Anticommutation bounds for Ising bonds with mixed axes on a 10-site fragment of the face-centred cubic lattice

With Pauli matrices X, Y, Z on 10 sites, H is the sum of
−XᵢXⱼ on i–j = 1–3, 2–4, 2–6, 2–7, 4–6, 4–8, 5–7, 5–9, 7–9, 8–10, 9–10
−ZᵢZⱼ on i–j = 1–2, 2–5, 3–7, 4–5, 4–9, 6–7, 6–9
Bound its lowest eigenvalue E₀.

Bounds, including those on the stars' eigenvalues, are rounded outwards (lower ones down, upper ones up). Percentages come from the printed bounds.

The 18 terms alone give E₀ ≥ −18×1 = −18. If strings P anticommute in pairs, (Σ cP)² = Σ c². Split H into such groups, and add up their minima:
  −X₁X₃ − Z₁Z₂ ≥ −√2
  −X₂X₆ − Z₆Z₇ ≥ −√2
  −X₂X₇ − Z₂Z₅ ≥ −√2
  −X₄X₆ − Z₄Z₉ ≥ −√2
  −X₄X₈ − Z₄Z₅ ≥ −√2
  −X₇X₉ − Z₃Z₇ ≥ −√2
  −X₉X₁₀ − Z₆Z₉ ≥ −√2
  the 4 terms left, one by one, ≥ −4
So E₀ ≥ −7×√2 − 4×1 ≥ −13.900.

Halving some terms between two groups does better:
  −X₁X₃ − Z₁Z₂ ≥ −√2
  −X₂X₄ − 0.5Z₂Z₅ ≥ −√1.25
  −X₂X₆ − 0.5Z₂Z₅ ≥ −√1.25
  −X₂X₇ − 0.5Z₃Z₇ ≥ −√1.25
  −X₄X₆ − Z₆Z₇ ≥ −√2
  −X₄X₈ − Z₄Z₅ ≥ −√2
  −X₅X₇ − 0.5Z₃Z₇ ≥ −√1.25
  −X₅X₉ − 0.5Z₆Z₉ ≥ −√1.25
  −X₇X₉ − 0.5Z₆Z₉ ≥ −√1.25
  −X₈X₁₀ ≥ −1
  −X₉X₁₀ − Z₄Z₉ ≥ −√2
So E₀ ≥ −4×√2 − 6×√1.25 − 1 ≥ −13.366.

Or split H into stars, each with half of each of one site's bonds. Their lowest eigenvalues are at least −0.708 for {1,3}, −1.803 for {2,4,7,9}, −1.415 for {5,6} and −1 for {8,10}, so E₀ ≥ −13.458.

From above, take a stabilizer state with X₁X₃ = X₂X₄ = X₂X₆ = X₂X₇ = X₄X₈ = X₅X₇ = X₅X₉ = X₈X₁₀ = +1. Then X₄X₆ = X₂X₄·X₂X₆ = +1, X₇X₉ = X₅X₇·X₅X₉ = +1 and X₉X₁₀ = X₂X₄·X₂X₇·X₄X₈·X₅X₇·X₅X₉·X₈X₁₀ = +1. The other 7 terms average 0, as each anticommutes with one of these (Z₁Z₂ with X₁X₃, Z₂Z₅ with X₂X₄, Z₃Z₇ with X₁X₃, Z₄Z₅ with X₂X₄, Z₄Z₉ with X₂X₄, Z₆Z₇ with X₂X₆, Z₆Z₉ with X₂X₆). So E₀ ≤ −11×1 = −11.

Diagonalization certifies −11.79297 ≤ E₀ ≤ −11.79296. Relative to that upper bound, the groups are 13% off, the stars 14% and the stabilizer state 6.7%. A moment bound minimizes ⟨H⟩ requiring only ⟨O†O⟩ ≥ 0, for O in the span of 1 and:
  the 30 single Paulis (43 moments after symmetry): no gain over −18
  the 18 terms, knowing only which anticommute (Lovász): E₀ ≥ −13.207, 12% off
  the terms, with their true products (74 moments): E₀ ≥ −12.889, 9.3% off
  + all strings on a site or bond (447 moments, 0.2 s): E₀ ≥ −11.953, 1.4% off
  + products of touching terms (626 moments, 0.5 s): E₀ ≥ −11.805, 0.10% off
  + products of any two terms (1418 moments, 3 s): E₀ ≥ −11.79297, <0.001% off

Uncertified means of each type of term:
term | Lovász | last relaxation | a ground state
XX | 0.835 | 0.911 | 0.911
ZZ | 0.573 | 0.253 | 0.253